Weighted Anderson clusters for a spin-(½, ½, 3/2, ½) Heisenberg branched chain with four sites and one pendant spin per cell

Each cell n ∈ ℤ has spins aₙ, bₙ, cₙ and dₙ of lengths ½, ½, 3/2 and ½ (ħ = 1), and

H = Σₙ [aₙ·bₙ + aₙ·aₙ₊₁ + bₙ·cₙ + cₙ·dₙ].

Bound the ground-state energy per cell, e, by sharing each coupling among its copies in a finite cluster, equally and then optimally.

Gaps and percentage ranges come from the printed, rounded bounds, and the ranges are rounded outwards (lower ends down, upper ends up).

If the translates of K add up to H, then e is at least K's lowest level. All bounds are verified and rounded outwards. On the consecutive sites a₁, b₁, c₁, d₁, a₂ (written a₁…a₂), equal shares give

K = a₁·b₁ + a₁·a₂ + b₁·c₁ + c₁·d₁.

For total spin ½, with a₁ + b₁, a₁ + b₁ + c₁ and a₁ + b₁ + c₁ + d₁ of lengths (1, ½, 0), (1, ½, 1), (0, 3/2, 1) or (1, 3/2, 1), the matrix is [[−9/4, √3/12, 1/4, −√15/12], [√3/12, −5/12, −√3/12, 5√5/12], [1/4, −√3/12, −2, √15/3], [−√15/12, 5√5/12, √15/3, −4/3]]. The sectors of K begin at −3.3441 for total spin ½ (4 multiplets), −2.536 for 3/2 (6), −0.779 for 5/2 (4) and 2 for 7/2 (1). The lowest is a root of 16λ⁴ + 96λ³ + 156λ² + 36λ − 35. So e ≥ −3.345.

On a₁…b₂, equal shares give

K = (1/2) (a₁·b₁ + a₂·b₂) + a₁·a₂ + b₁·c₁ + c₁·d₁.

The sectors of K begin at −3.286 for total spin 0 (4 multiplets), −3.3452 for 1 (10), −2.223 for 2 (10), −0.601 for 3 (5) and 2 for 4 (1). So e ≥ −3.346.

The lowest multiplet has ⟨a₁·b₁⟩ = −0.12 and ⟨a₂·b₂⟩ = −0.29. To first order, moving part of a positive coupling to a copy with a higher mean raises the level. Optimizing and rounding gives

K = 0.75 a₁·b₁ + 0.25 a₂·b₂ + a₁·a₂ + b₁·c₁ + c₁·d₁.

The sectors of K begin at −3.287 for total spin 0, −3.3244 for 1, −2.370 for 2, −0.678 for 3 and 2 for 4. So e ≥ −3.325.

Matrix-product states of bond dimension χ give e ≤ −2.931 (χ = 2), −3.066 (χ = 4), −3.071 (χ = 8), −3.073 (χ = 16) and −3.074 (χ = 32 to 48). For 10 of the 18 clusters tried, picked by their results, the table has the lower bound with equal shares, that level's total spin, and the bound with optimized shares. A gap is the distance to −3.074 as a fraction of |e| ≈ 3.074.

cluster | spins | states | equal shares | total spin | gap | optimized | gap | time
a₁…a₂ | 5 | 64 | −3.345 | ½ | 8.8% | −3.345 | 8.8% | 0.01 s
a₁…b₂ | 6 | 128 | −3.346 | 1 | 8.8% | −3.325 | 8.2% | 0.01 s
a₁…c₂ | 7 | 512 | −3.325 | ½ | 8.2% | −3.325 | 8.2% | 0.03 s
a₁…d₂ | 8 | 1024 | −3.325 | 0 | 8.2% | −3.325 | 8.2% | 0.02 s
a₁…a₃ | 9 | 2048 | −3.155 | ½ | 2.6% | −3.149 | 2.4% | 0.1 s
b₁…b₃ | 9 | 2048 | −3.359 | degenerate | 9.3% | −3.325 | 8.2% | 0.1 s
d₁…d₃ | 9 | 2048 | −3.325 | ½ | 8.2% | −3.325 | 8.2% | 0.02 s
c₁…c₃ | 9 | 4096 | −3.325 | degenerate | 8.2% | −3.325 | 8.2% | 0.1 s
d₁…a₄ | 10 | 4096 | −3.155 | degenerate | 2.6% | −3.149 | 2.4% | 0.2 s
a₁…c₃ | 11 | 16384 | −3.149 | 3/2 | 2.4% | −3.143 | 2.2% | 0.7 s

So −3.143 ≤ e ≤ −3.074. The lower bound comes from the row a₁…c₃, whose shares are listed below. The cluster b₁…b₃, which cuts a₁·b₁, a₁·a₂ on the left and a₃·a₄, b₃·c₃ on the right, leaves an optimized gap of 0.251, which is 3.3 times the 0.075 of a₁…a₃, which cuts a₀·a₁ on the left and a₃·b₃, a₃·a₄ on the right. On a₁…a₃ optimizing gains 0.006. With the rest kept equal, reweighting aₙ·bₙ alone recovers 37% of the unrounded gain; aₙ·aₙ₊₁ alone, 50%; bₙ·cₙ alone, 46%; cₙ·dₙ alone, 4% (separate gains need not add up).

On a₁…c₃, the rounded shares below, listed from left to right, prove e ≥ −3.143. At the optimum, some state of the lowest level gives all copies of a term one mean. The means are uncertified.

term | copies' means at equal shares | new shares | common mean at the optimum | trial state
aₙ·bₙ | −0.25, −0.19, −0.27 | 0.44, 0.4, 0.16 | −0.233 | −0.239
aₙ·aₙ₊₁ | −0.48, −0.46 | 0.52, 0.48 | −0.466 | −0.396
bₙ·cₙ | −1.18, −1.22, −1.18 | 0.56, 0.28, 0.16 | −1.195 | −1.191
cₙ·dₙ | −1.25, −1.25 | 0.77, 0.23 | −1.249 | −1.248

The classical energy is −2, so fluctuations deepen it by 53.7 to 57.2%. Linear spin-wave theory gives −3.0096, above [−3.143, −3.074].

With coupling J on cₙ·dₙ, the cluster a₁…b₂ has these rounded best shares. The upper bounds use χ ≤ 16.

J | equal-share bound | shares of aₙ·bₙ | e ≥ | e ≤
0.25 | −2.409 | 0.75, 0.25 | −2.389 | −2.139
0.5 | −2.721 | 0.75, 0.25 | −2.700 | −2.450
1.5 | −3.971 | 0.75, 0.25 | −3.950 | −3.698
2 | −4.595 | 0.75, 0.25 | −4.574 | −4.322